Two-dimensional BHe⁶⁺ at a bond length of 0.1: a lower bound from the local energy, built term by term

An electron moves in the xz plane around two fixed nuclei on the z axis: A, of charge 5, at z = −0.05, and B, of charge 2, at z = 0.05. The boron nucleus is A, not B. The electron's distances are a from A and b from B. E is the ground-state energy. In atomic units, without the constant Coulomb energy between A and B,
  H = −∇²/2 + V, with V = −5/a − 2/b.
A large variational calculation gives E ≈ −73.2550 (computed), and the continuum starts at 0. The task is to prove a lower bound without a basis set.

The configurations are |a − b| ≤ 0.1 ≤ a + b. Let c = (a² + b² − 0.01)/(2ab), the cosine of the angle between the directions to A and B. The lowest state is unique and has no nodes, so it is a function of a and b. With Δ = ∇²,
  |∇a|² = 1, |∇b|² = 1, ∇a·∇b = c, Δa = 1/a, Δb = 1/b.

The local energy of φ = exp(−S) is
  W = Hφ/φ = V + ΔS/2 − |∇S|²/2.
For any state ψ of this form, integration by parts gives ⟨ψ|H − W|ψ⟩ = ∫|∇ψ − ψ∇φ/φ|²/2 ≥ 0, so E ≥ inf W (Barta's inequality). Here S must be finite inside the region. It may have cusps, but no kink across a line, which would add a delta function to W. W is concave in the coefficients of S, so optimizing them is a convex problem with one constraint for each configuration, and only a few constraints are active. Adding a multiple of f to S changes W at the rate Δf/2 − ∇S·∇f. It can raise the best bound by at most its coefficient times the sum of these rates, weighted by the active constraints' Lagrange multipliers. Limits are for ε → 0⁺. Where W diverges, the constraint is that its leading coefficient is not negative, and the rates are those of that coefficient. The rates use the printed coefficients. Multipliers and optimized values are only computed. The multipliers add up to 1, apart from those where W diverges, and negligible ones are left out. “Proved” means that W ≥ the bound, with its denominators cleared, was verified rigorously for all configurations by Bernstein subdivision. Proved bounds are rounded down, and the gaps and their percentages come from the bounds and E as printed.

Start with S = αa + βb, for which
  W = (α − 10)/(2a) + (β − 4)/(2b) − α²/2 − β²/2 − αβc.
With β = 4 and α = 10, E ≥ −98 is proved, which leaves a gap of 25 to the computed E.
At the optimum, the active constraints are:
  (1) a = 0.1, b = 0.2 (on the axis, on the side of A): W = −α²/2 − αβ − β²/2 + 5α + 5β/2 − 60, multiplier 1
  (2) a = 0.1 + ε, b = ε (at B): εW → β/2 − 2, multiplier 23
  (3) a = ε, b = 0.1 + ε (at A): εW → α/2 − 5, multiplier 18
Constraint (1) lies on a = b − 0.1, where
  W = (β − 4)/(2b) − (α + β)²/2 + 5(α − 10)/(10b − 1).

Each new term comes from a scan of simple ones, with constants sized from the variational wave function. Every candidate in turn is added, with all the coefficients roughly optimized, and one is picked by how much of the gap it closes, with a penalty for a long Δf. The other candidates shown are sampled afterwards, favouring those that gain, but leaving out any that beat it or nearly tie. Pairs of the candidates shown are tried too, though some may be skipped. A pair is kept only if it looks clearly better than those tried that include the term picked and have no tiny coefficient. The search also tries dropping a term that it added earlier, or changing any constant in it. These tries are reported only when they are adopted.

Round 1. About 55 candidates are tried for a term γf, including these:
  f = (a − b)⁴, Δf = 4(a − b)³/a − 4(a − b)³/b + 24(1 − c)(a − b)².
  f = ln(0.4 − a + b), Δf = −1/(a(0.4 − a + b)) + 1/(b(0.4 − a + b)) + 2(c − 1)/(0.4 − a + b)².
  f = ab, Δf = a/b + b/a + 2c. It makes ε²W → −2γ² at a = 1/ε + 0.1, b = 1/ε, so γ = 0.
  f = (a − b)⁶, Δf = 6(a − b)⁵/a − 6(a − b)⁵/b + 60(1 − c)(a − b)⁴.
  f = b/(0.1 + a), Δf = 1/(b(0.1 + a)) − b/(a(0.1 + a)²) − 2c/(0.1 + a)² + 2b/(0.1 + a)³.
With all the coefficients optimized again:
  f | rates at (1), (2), (3) | weighted sum | best γ | bound
  (a − b)⁴ | −0.01, −0.002, −0.002 | −0.092 | −260 | −83.6
  ln(0.4 − a + b) | −5, 1.7, −1 | 16 | 2.2 | −75.2
  (a − b)⁶ | −0.00015, −0.00003, −0.00003 | −0.0014 | −13000 | −87.4
  b/(0.1 + a) | −13, 2.5, −5 | −46 | −0.33 | −91.0
Keep ln(0.4 − a + b), so that S = αa + βb + γ ln(0.4 − a + b).
With γ = 2.2, β = −2.9 and α = 14.55, E ≥ −75.23 is proved, which leaves a gap of 2.0.
At the optimum, the active constraints are:
  (1) a = 0.033, b = 0.118 (on the side of A): multiplier 0.53
  (2) a = 0.105, b = 0.048 (on the side of B): multiplier 0.47

Round 2. About 55 candidates are tried for a term δf, including these:
  f = a/(0.3 + b), Δf = 1/(a(0.3 + b)) − a/(b(0.3 + b)²) − 2c/(0.3 + b)² + 2a/(0.3 + b)³.
  f = ln(0.1 + a² + b²), Δf = 84/(1 + 10a² + 10b²)².
  f = ln(0.1 + a + b), Δf = 1/(ab(1 + 10a + 10b)).
  f = ln(0.05 + b²), Δf = 80/(1 + 20b²)².
  f = ln(0.15 − a + b), Δf = −1/(a(0.15 − a + b)) + 1/(b(0.15 − a + b)) + 2(c − 1)/(0.15 − a + b)².
  f = ln(0.05 + ab), Δf = −(1 − 200a² − 200b²)/(5ab(1 + 20ab)²).
  f = ln(0.2 − a + b), Δf = −1/(a(0.2 − a + b)) + 1/(b(0.2 − a + b)) + 2(c − 1)/(0.2 − a + b)².
With all the coefficients optimized again:
  f | rates at (1), (2) | weighted sum | best δ | bound
  a/(0.3 + b) | 7.3, −17 | −4.1 | −0.26 | −74.13
  ln(0.1 + a² + b²) | 8.8, 10 | 9.4 | 0.13 | −74.02
  ln(0.1 + a + b) | −25, −22 | −24 | −0.064 | −73.69
  ln(0.05 + b²) | −5.4, 25 | 8.9 | 0.065 | −74.84
  ln(0.15 − a + b) | −40, 17 | −13 | −0.019 | −74.96
  ln(0.05 + ab) | 15, 7.3 | 11 | 0.13 | −73.84
  ln(0.2 − a + b) | −32, 28 | −3.8 | −0.076 | −75.00
Keep ln(0.1 + a + b), so that S = αa + βb + γ ln(0.4 − a + b) + δ ln(0.1 + a + b).
With δ = −0.064, γ = 2.1, β = −2.433 and α = 14.526, E ≥ −73.7 is proved, which leaves a gap of 0.45.
At the optimum, the active constraints are:
  (1) a = 0.135, b = 0.079 (on the side of B): multiplier 0.87
  (2) a = 0.0075, b = 0.0925 (between A and B, on the side of A): multiplier 0.1
  (3) a = 0.08, b = 0.02 (between A and B, on the side of B): multiplier 0.03
Constraint (2) lies on a = 0.05 + 0.5ℓ, b = 0.05 − 0.5ℓ for some ℓ, where
  W = 10(α + 5δ − 10)/(1 + 10ℓ) − 50γ/((1 + 10ℓ)(2 − 5ℓ)) + 10(β + 5δ − 4)/(1 − 10ℓ) + 50γ/((1 − 10ℓ)(2 − 5ℓ)) − 50γ/(2 − 5ℓ)² − (α − β − 10γ/(2 − 5ℓ))²/2.

Round 3. About 50 candidates are tried for a term ηf, including these:
  f = ln(0.15 − a + b).
  f = ln(0.01 + (a − b)²), Δf = 2(1 − 300a² + 600ab − 300b²)/(ab(1 + 100a² − 200ab + 100b²)²).
  f = a², Δf = 4. It makes ε²W → −2η² at a = 1/ε + 0.1, b = 1/ε, so η = 0.
  f = a²/(0.01 + a²), Δf = 4/(0.01 + a²) − 12a²/(0.01 + a²)² + 8a⁴/(0.01 + a²)³.
  f = ab. It makes ε²W → −2η² at a = 1/ε + 0.1, b = 1/ε, so η = 0.
With all the coefficients optimized again:
  f | rates at (1), (2), (3) | weighted sum | best η | bound
  ln(0.15 − a + b) | 7.8, −230, 64 | −14 | −0.018 | −73.46
  ln(0.01 + (a − b)²) | −9.8, −400, −110 | −52 | −0.0046 | −73.48
  a²/(0.01 + a²) | −43, 180, −11 | −20 | −0.00051 | −73.68
Keep ln(0.15 − a + b), so that S = αa + βb + γ ln(0.4 − a + b) + δ ln(0.1 + a + b) + η ln(0.15 − a + b).
With η = −0.018, δ = −0.065, γ = 2.16, β = −2.515 and α = 14.591, E ≥ −73.47 is proved, which leaves a gap of 0.22.
At the optimum, the active constraints are:
  (1) a = 0.07, b = 0.145 (on the side of A): multiplier 0.51
  (2) a = 0.138, b = 0.074 (on the side of B): multiplier 0.32
  (3) a = 0.0125, b = 0.0875 (between A and B, on the side of A): multiplier 0.13
  (4) a = 0.082, b = 0.018 (between A and B, on the side of B): multiplier 0.04
  (5) a = 0.1 + ε, b = ε (at B): εW → β/2 + 5γ/3 + 5δ/2 + 10η − 2, multiplier 1.5

Round 4. About 50 candidates are tried for a term ζf, including these:
  f = ln(0.2 + a − b), Δf = 1/(a(0.2 + a − b)) − 1/(b(0.2 + a − b)) + 2(c − 1)/(0.2 + a − b)².
  f = ab/(0.5 + a + b), Δf = a/(b(0.5 + a + b)) + b/(a(0.5 + a + b)) + 2c/(0.5 + a + b) − a(3 + 2c)/(0.5 + a + b)² − b(3 + 2c)/(0.5 + a + b)² + 4ab(1 + c)/(0.5 + a + b)³.
  f = ln(1/200 + ab), Δf = −2(1 − 200a² − 200b²)/(ab(1 + 200ab)²).
  f = ln(0.01 + ab), Δf = −(1 − 200a² − 200b²)/(ab(1 + 100ab)²).
  f = (a − b)⁴.
  f = a². It makes ε²W → −2ζ² at a = 1/ε + 0.1, b = 1/ε, so ζ = 0.
With all the coefficients optimized again:
  f | rates at (1), (2), (3), (4), (5) | weighted sum | best ζ | bound
  ln(0.2 + a − b) | 1.7, −21, 16, −150, −1.7 | −12 | −0.011 | −73.358
  ab/(0.5 + a + b) | −0.787, −0.650, 3.13, 2.67, 0.0833 | 0.029 | 0.27 | −73.455
  ln(1/200 + ab) | −110, −95, 250, 210, 10 | −31 | −0.0022 | −73.417
  ln(0.01 + ab) | −64, −56, 150, 130, 5 | −18 | −0.0026 | −73.423
  (a − b)⁴ | 0.011, 0.0095, 0.10, 0.066, −0.002 | 0.021 | 6.8 | −73.328
Keep (a − b)⁴, so that S = αa + βb + γ ln(0.4 − a + b) + δ ln(0.1 + a + b) + η ln(0.15 − a + b) + ζ(a − b)⁴.
With ζ = 7, η = −0.0189, δ = −0.065, γ = 2.212, β = −2.642 and α = 14.7015, E ≥ −73.331 is proved, which leaves a gap of 0.076.

In all, S = 14.7015a − 2.642b + 2.212 ln(0.4 − a + b) − 0.065 ln(0.1 + a + b) − 0.0189 ln(0.15 − a + b) + 7(a − b)⁴
gives E ≥ −73.331. The gap is 0.31% of the first one, and 0.10% of the binding energy. Optimized, all the terms give −73.328, and leaving out one that was added earlier would give:
  without ln(0.4 − a + b): −79.9
  without ln(0.1 + a + b): −74.83
  without ln(0.15 − a + b): −73.64